6 to 35 fermions held together by a power-law potential

N identical fermions move in the three-dimensional continuum at zero total momentum, with H = Σpᵢ²/2m + Σv(rᵢⱼ) over all pairs and v(r) = −1/√r. Units are ħ = m = 1. They have three spin states. Bound the bottom E of the spectrum when these hold 2 + 2 + 2, 3 + 3 + 3, 7 + 7 + 7 or 12 + 12 + 11 particles.

Bounds are rounded outwards (lower ones down, upper ones up), with each boson energy in the summary rounded up. Gaps come from the printed numbers.

Pairs. At zero total momentum H is the sum over pairs of ap² + v with a = 2/N (Hall–Post), so an even pair is above that operator's lowest even level, and an odd pair above its lowest odd one (0 if there is none). Even pairs outnumber odd ones by at most Σ(column − row) over the Young diagram whose columns are the spin populations.
Stars. H is also half the sum, over each choice of a central particle, of the others moving independently around it in ap² + v with a = 1/(N − 1) (Lévy-Leblond). They must fill its levels by Pauli's rule. Let Fₙ be the sum of the lowest n states; labels such as 1p count the levels within a partial wave. A spin state with n particles then contributes [(N − n)Fₙ + nFₙ₋₁]/2.
Upper bounds come from determinants of oscillator orbitals, the lowest being exp(−r²/2s), filled in the order x, y, z, xx, xy, xz, yy, …. With Q quanta, their internal kinetic energy is (Q + (3/2)(N − 1))/2s, and their potential energy is a sum of Talmi integrals Iₖ, the means of v in the densities r²ᵏ exp(−r²/2s). As v is concave in r², any tangent α + λr² lies above it, and that solvable problem bounds E from the same side (envelope theory).

N = 2 + 2 + 2. At a = 1/3 the even and odd levels are at least −0.6318 and −0.4134. The diagram gives 3, so at least 6 of the 15 pairs are odd, and E ≥ 9 × (−0.6318) + 6 × (−0.4134) ≥ −8.167. At a = 1/5 the lowest states are at or above −0.7491 (1s) and −0.4901 (1p ×3), so E ≥ 6 F₂ + 3 F₁ = 6 × (−1.2392) + 3 × (−0.7491) ≥ −9.683. The determinant has Q = 3 and ⟨H⟩ = 5.25/s + (33/4)I₀ + (9/2)I₁ + (9/4)I₂. At s = 2.16, I₀, I₁, … ≈ −0.7094, −0.5912, −0.5321, so ⟨H⟩ ≈ 2.431 − 9.710 and E ≤ −7.279. The tangent at r = 3.25 has α ≈ −0.693375 and λ ≈ 0.0131290, so E ≤ 15α + 10.5√(12λ) ≤ −6.232.

N = 3 + 3 + 3. At a = 2/9 the even and odd levels are at least −0.7232 and −0.4732. The diagram gives 0, so at least 18 of the 36 pairs are odd, and E ≥ 18 × (−0.7232) + 18 × (−0.4732) ≥ −21.54. At a = 1/8 the lowest states are at or above −0.8761 (1s) and −0.5733 (1p ×3), so E ≥ 9 F₃ + 4.5 F₂ = 9 × (−2.0227) + 4.5 × (−1.4494) ≥ −24.73. The determinant has Q = 6 and ⟨H⟩ = 9/s + 15I₀ + 15I₁ + 6I₂. At s = 1.43, I₀, I₁, … ≈ −0.78647, −0.65540, −0.58986, so ⟨H⟩ ≈ 6.294 − 25.167 and E ≤ −18.87. The tangent at r = 2.73 has α ≈ −0.7565 and λ ≈ 0.02030, so E ≤ 36α + 18√(18λ) ≤ −16.35.

N = 7 + 7 + 7. At a = 2/21 the even and odd levels are at least −0.9593 and −0.6277. The diagram gives −42, so at least 126 of the 210 pairs are odd, and E ≥ 84 × (−0.9593) + 126 × (−0.6277) ≥ −159.7. At a = 1/20 the lowest states are at or above −1.1891 (1s), −0.7780 (1p ×3), −0.7145 (2s) and −0.6013 (1d ×5), so E ≥ 21 F₇ + 10.5 F₆ = 21 × (−5.4402) + 10.5 × (−4.8389) ≥ −165.1. The determinant has Q = 27 and ⟨H⟩ = 28.5/s + (3387/64)I₀ + (1521/16)I₁ + (405/32)I₂ + (549/16)I₃ + (963/64)I₄. At s = 0.688, I₀, I₁, … ≈ −0.94433, −0.78694, −0.70824, −0.65765, −0.62112, so ⟨H⟩ ≈ 41.42 − 165.66 and E ≤ −124.2. The tangent at r = 2.12 has α ≈ −0.8585 and λ ≈ 0.03820, so E ≤ 210α + 57√(42λ) ≤ −108.0.

N = 12 + 12 + 11. At a = 2/35 the even and odd levels are at least −1.138 and −0.745. The diagram gives −153, so at least 374 of the 595 pairs are odd, and E ≥ 221 × (−1.138) + 374 × (−0.745) ≥ −530.2. At a = 1/34 the lowest states are at or above −1.420 (1s), −0.929 (1p ×3), −0.853 (2s), −0.718 (1d ×5) and −0.680 (2p ×3), so E ≥ 23 F₁₂ + 24 F₁₁ + 5.5 F₁₀ = 23 × (−10.010) + 24 × (−9.330) + 5.5 × (−8.650) ≥ −501.8. The determinant has Q = 60 and ⟨H⟩ ≈ 55.5/s − 413.09/s^(1/4). At s = 0.437, ⟨H⟩ ≈ 127.00 − 508.07 and E ≤ −381.0. The tangent at r = 1.81 has α ≈ −0.9291 and λ ≈ 0.05672, so E ≤ 595α + 111√(70λ) ≤ −331.6.

Summary. The first bound puts every pair in the even level. The gap is between the best lower bound and the upper one, relative to the size of the lower bound.
N | no Pauli rule | parity | stars | upper bound | gap
2 + 2 + 2 | −9.477 | −8.167 | −9.683 | −7.279 | 11% (parity)
3 + 3 + 3 | −26.04 | −21.54 | −24.73 | −18.87 | 12% (parity)
7 + 7 + 7 | −201.5 | −159.7 | −165.1 | −124.2 | 22% (parity)
12 + 12 + 11 | −677.2 | −530.2 | −501.8 | −381.0 | 24% (stars)
Subtracting the energy of a Gaussian state of as many bosons proves that antisymmetry costs at least −8.167 + 9.201 = 1.034 for N = 6, −21.54 + 25.27 = 3.73 for N = 9, −159.7 + 195.5 = 35.8 for N = 21 and −501.8 + 657.0 = 155.2 for N = 35.